A one-dimensional cluster A₃B₂ with contact forces

The real line holds three bosons A of mass 3 and two bosons B of mass 2. H = Σpᵢ²/2mᵢ + Σgᵢⱼδ(xᵢ − xⱼ) over ten pairs (ħ = 1), where g(AA) = −2, g(AB) = −1 and g(BB) = −3. Is A₃B₂ stable, and where is the bottom E of its spectrum?

Decimal bounds, including those on the margin of stability, are rounded outwards (lower ones down, upper ones up). Percentages come from the printed bounds.

A pair of reduced mass μ has the cusp exp(−κ|x|), with κ = −μg: κ(AA) = 2 × 3/2 = 3, κ(AB) = 1 × 6/5 = 6/5 and κ(BB) = 3 × 1 = 3. So A₂ is bound at −½ × 3 × 2 = −3, AB is bound at −½ × 6/5 × 1 = −3/5 and B₂ is bound at −½ × 3 × 3 = −9/2.

Hall–Post: the internal kinetic energy is the sum of the pairs' relative ones with weights (mᵢ + mⱼ)/13, and each weight divides that pair's energy. That gives E ≥ −3 × 3/(6/13) − 6 × (3/5)/(5/13) − (9/2)/(4/13) = −8697/200 = −43.4850.

Barta: E is at least the least Hψ/ψ of any positive ψ. The product ψ of the ten cusps cancels every δ, and decays in each gap at the rate a = Σκ of the pairs spanning it. With vᵢ = −∂ᵢ ln ψ/mᵢ, the six orderings up to reflection have
ordering | a | v | Hψ/ψ = −Σ½mv² | probability
AAABB | 42/5, 54/5, 36/5, 33/5 | −14/5, −4/5, 6/5, 3/10, 33/10 | −294/25 − 24/25 − 54/25 − 9/100 − 1089/100 = −1293/50 | 0.3318
AABAB | 42/5, 54/5, 63/5, 33/5 | −14/5, −4/5, −9/10, 2, 33/10 | −294/25 − 24/25 − 81/100 − 6 − 1089/100 = −1521/50 | 0.1896
AABBA | 42/5, 54/5, 63/5, 42/5 | −14/5, −4/5, −9/10, 21/10, 14/5 | −294/25 − 24/25 − 81/100 − 441/100 − 294/25 = −297/10 | 0.1489
ABAAB | 42/5, 63/5, 63/5, 33/5 | −14/5, −21/10, 0, 2, 33/10 | −294/25 − 441/100 − 6 − 1089/100 = −1653/50 | 0.1625
ABABA | 42/5, 63/5, 63/5, 42/5 | −14/5, −21/10, 0, 21/10, 14/5 | −294/25 − 441/100 − 441/100 − 294/25 = −1617/50 | 0.0638
BAAAB | 33/5, 63/5, 63/5, 33/5 | −33/10, −2, 0, 2, 33/10 | −1089/100 − 6 − 6 − 1089/100 = −1689/50 | 0.1034
The least value, in BAAAB, proves E ≥ −1689/50 = −33.7800. The probabilities go as 1/Πa, halved for ABABA and BAAAB with no separate mirror image, and averaging with their unrounded values gives E ≤ −29.6989.

The v need not be a gradient. Squaring ∂ᵢ + mᵢvᵢ proves E ≥ −max Σ½mv² whenever the separation speeds of two neighbours, before and after their exchange, add up to at least −2g: 4 for AA, 2 for AB and 6 for BB. The optimum rounds to this, with v reversed and negated in mirror images.
ordering | v | Σ½mv²
AAABB | −2.96, −0.96, 1.04, 0.65, 3.65 | 29.8922
AABAB | −2.86, −0.86, −0.52, 1.87, 3.32 | 29.91695
AABBA | −2.84, −0.84, −0.8, 2.2, 2.75 | 29.98055
ABAAB | −2.76, −1.75, −0.09, 1.91, 3.16 | 29.9588
ABABA | −2.71, −1.96, 0, 1.96, 2.71 | 29.7155
BAAAB | −2.99, −2, 0, 2, 2.99 | 29.8802
In AAABB, for instance, AA has 2 × 2 = 4, AB has −0.39 + 2.39 = 2 with AABAB and BB has 2 × 3 = 6. Hence E ≥ −29.98055.

For an upper bound, let the rate in a gap depend freely on the two groups that it separates: a = 8.5 for A–A₂B₂, 6.7 for B–A₃B, 11.2 for A₂–AB₂, 12.4 for AB–A₂B and 8 for B₂–A₃.
ordering | probability | v | Σ½mv² | contacts Σga
AAABB | 0.2998 | −17/6, −0.9, 16/15, 0.65, 3.35 | 26.61 | −17 − 22.4 − 8 − 20.1 = −67.5
AABAB | 0.1934 | −17/6, −0.9, −0.6, 1.9, 3.35 | 30.25 | −17 − 11.2 − 12.4 − 6.7 = −47.3
AABBA | 0.1525 | −17/6, −0.9, −0.6, 1.95, 17/6 | 29.46 | −17 − 11.2 − 37.2 − 8.5 = −73.9
ABAAB | 0.1747 | −17/6, −1.95, 0, 1.9, 3.35 | 32.48 | −8.5 − 12.4 − 24.8 − 6.7 = −52.4
ABABA | 0.0688 | −17/6, −1.95, 0, 1.95, 17/6 | 31.69 | −8.5 − 12.4 − 12.4 − 8.5 = −41.8
BAAAB | 0.1108 | −3.35, −1.9, 0, 1.9, 3.35 | 33.28 | −6.7 − 24.8 − 24.8 − 6.7 = −63
The unrounded entries give E ≤ −29.8000, and sums of 3, 8 and 24 such functions, with identical particles told apart and then symmetrized, give −29.8222, −29.8554 and −29.8597 (3.8 s).

Against E ≤ −29.8597, relative gaps are 46% for Hall–Post, 13% for Barta and 0.16% for the unrounded v, whose bound is −29.9088 (20 ms). Uncertified, the optimum's multipliers (and the trial state) give probability 0.273 (0.286) to AAABB, 0.192 (0.191) to AABAB and 0.183 (0.177) to ABAAB, the trial state's three likeliest orderings, while ⟨δ⟩ is 4.61 (4.60) for AA, 3.38 (3.39) for AB and 3.95 (3.93) for BB.

The same bound on the fragments gives thresholds of at least −16.6290 for B + A₃B, −33/2 for B₂ + A₃, at least −14.3629 for A + A₂B₂, at least −9.8368 for A₂ + AB₂ and at least −5.7436 for AB + A₂B. So A₃B₂ is stable, by at least 13.2307, or about 44% of |E|.